A screened interlayer exciton in a magnetic field

For layers 0.25 apart with screening length r₀ = 1, the attraction is modelled as v = ∫₀^∞ e^(−t) dt/√(r² + 0.0625 + t²). In excitonic units the relative motion in the continuum plane has H = −½∇² + V, with V = −v + 0.00125r² for equal masses and zero pseudomomentum in a field B = 0.1. Enclose E, the lowest level with angular momentum m = 1.

Bounds are rounded outwards (lower ones down, upper ones up), and coefficients so as to lower each tangent and raise the parabola. Gaps and percentages come from the printed numbers.

On radial functions, with measure r dr, H = −½(d²/dr² + (1/r)d/dr) + 0.5/r² + V. Near 0, v ≈ 1.712, and far out v ≈ 1/r − (33/32)/r³. Since V ≥ −1/r, the Coulomb level with no nodes, n = 3/2, gives E ≥ −1²/(2·1.5²) = −2/9. V is convex in 1/r, so it lies above its tangent at r = 2.7, −0.0158 − 0.8488/r. Hence E ≥ −0.0158 − 0.8488²/(2·1.5²) ≥ −0.176. V is concave in r², so it lies below the parabola −0.356 + 0.008626r² that touches at r = 3.9. Its frequency is ω = √0.017252, so E ≤ −0.356 + 2ω ≤ −0.0933.

The positive function ψ = r (r + 2.5)^(1.225) exp(−0.77r) has
  Hψ/ψ = V − 0.29645 + 0.42/r + 1.67825/(r + 2.5) − 0.1378125/(r + 2.5)².
Interval arithmetic shows that this exceeds −0.156 everywhere, so by Barta's theorem E does too.
Some values, each from the unrounded v:
r | r·v | V | tangent | parabola | Hψ/ψ
0.1 | 0.165 | −1.65 | −8.50 | −0.356 | 2.88
0.3 | 0.409 | −1.36 | −2.85 | −0.355 | 0.323
0.9 | 0.713 | −0.791 | −0.959 | −0.349 | −0.139
2 | 0.875 | −0.433 | −0.440 | −0.321 | −0.153
3 | 0.928 | −0.298 | −0.299 | −0.278 | −0.154
5 | 0.967 | −0.162 | −0.186 | −0.140 | −0.153
9 | 0.988 | −0.00857 | −0.110 | 0.343 | −0.113
20 | 0.997 | 0.450 | −0.0582 | 3.09 | 0.249

Temple's E ≥ ⟨H⟩ − variance/(ρ − ⟨H⟩) needs a floor ρ under all but one level of m = 1. The tangent at r = 5, with n = 5/2, gives 0.0828 − 1.226²/(2·2.5²) ≥ −0.0375. That is used as ρ. The trial φ = r (1 + 0.82r)exp(−0.82r) has Hφ = r (1.3448 − 0.275684r)exp(−0.82r) + Vφ, so ⟨H⟩ ≈ 0.16810 − 0.33515 + 0.01627 = −0.15078, the first term being kinetic, with variance 2.48e-4. Subtracting 2.48e-4/0.113 gives E ≥ −0.1530.

Lehmann's and Ritz's bounds from r (1 + αr)exp(−αr), with a geometric sequence of α chosen afresh in each row. The moments (uncertified) are Ritz's, and the variance is that of the mixture with the highest Temple bound. Gaps are relative to the last ⟨v⟩.
functions | first α | ratio | ⟨r⟩ | ⟨v⟩ | variance | lower | upper | gap/⟨v⟩ | seconds, given the α
1 | 0.82 | – | 3.29 | 0.335 | 2.5e-4 | −0.1530 | −0.1507 | 0.0071 | 0.1
2 | 0.75 | 2 | 3.51 | 0.320 | 5.2e-5 | −0.15158 | −0.15111 | 0.0015 | 0.007
3 | 0.88 | 1.2 | 3.43 | 0.324 | 4.3e-6 | −0.151376 | −0.151340 | 1.1e-4 | 0.01
5 | 0.6 | 1.3 | 3.44 | 0.324 | 1.2e-6 | −0.151357 | −0.151346 | 3.4e-5 | 0.01
8 | 0.6 | 1.2 | 3.44 | 0.324 | 1.3e-7 | −0.1513485 | −0.1513473 | 3.7e-6 | 0.03
12 | 0.6 | 1.2 | 3.44 | 0.324 | 3.1e-9 | −0.151347428 | −0.151347400 | 8.6e-8 | 0.04

So −0.151347428 ≤ E ≤ −0.151347400. Half of the variance comes from r < 1.9 with one function, and from r < 0.82 with 12. Relative to ⟨v⟩, the earlier lower bounds fall short of the best upper one by 22% (Coulomb), 7.6% (tangent) and 1.4% (Barta).

Varying r₀:
r₀ | tangent | parabola | lower | upper
0.35 | −0.2047 | −0.1041 | −0.18559 | −0.18557
0.7 | −0.189 | −0.0986 | −0.16598 | −0.16596
1 | −0.176 | −0.0933 | −0.15135 | −0.15134
1.4 | −0.1606 | −0.0859 | −0.13499 | −0.13498
2.8 | −0.1218 | −0.0638 | −0.09568 | −0.09566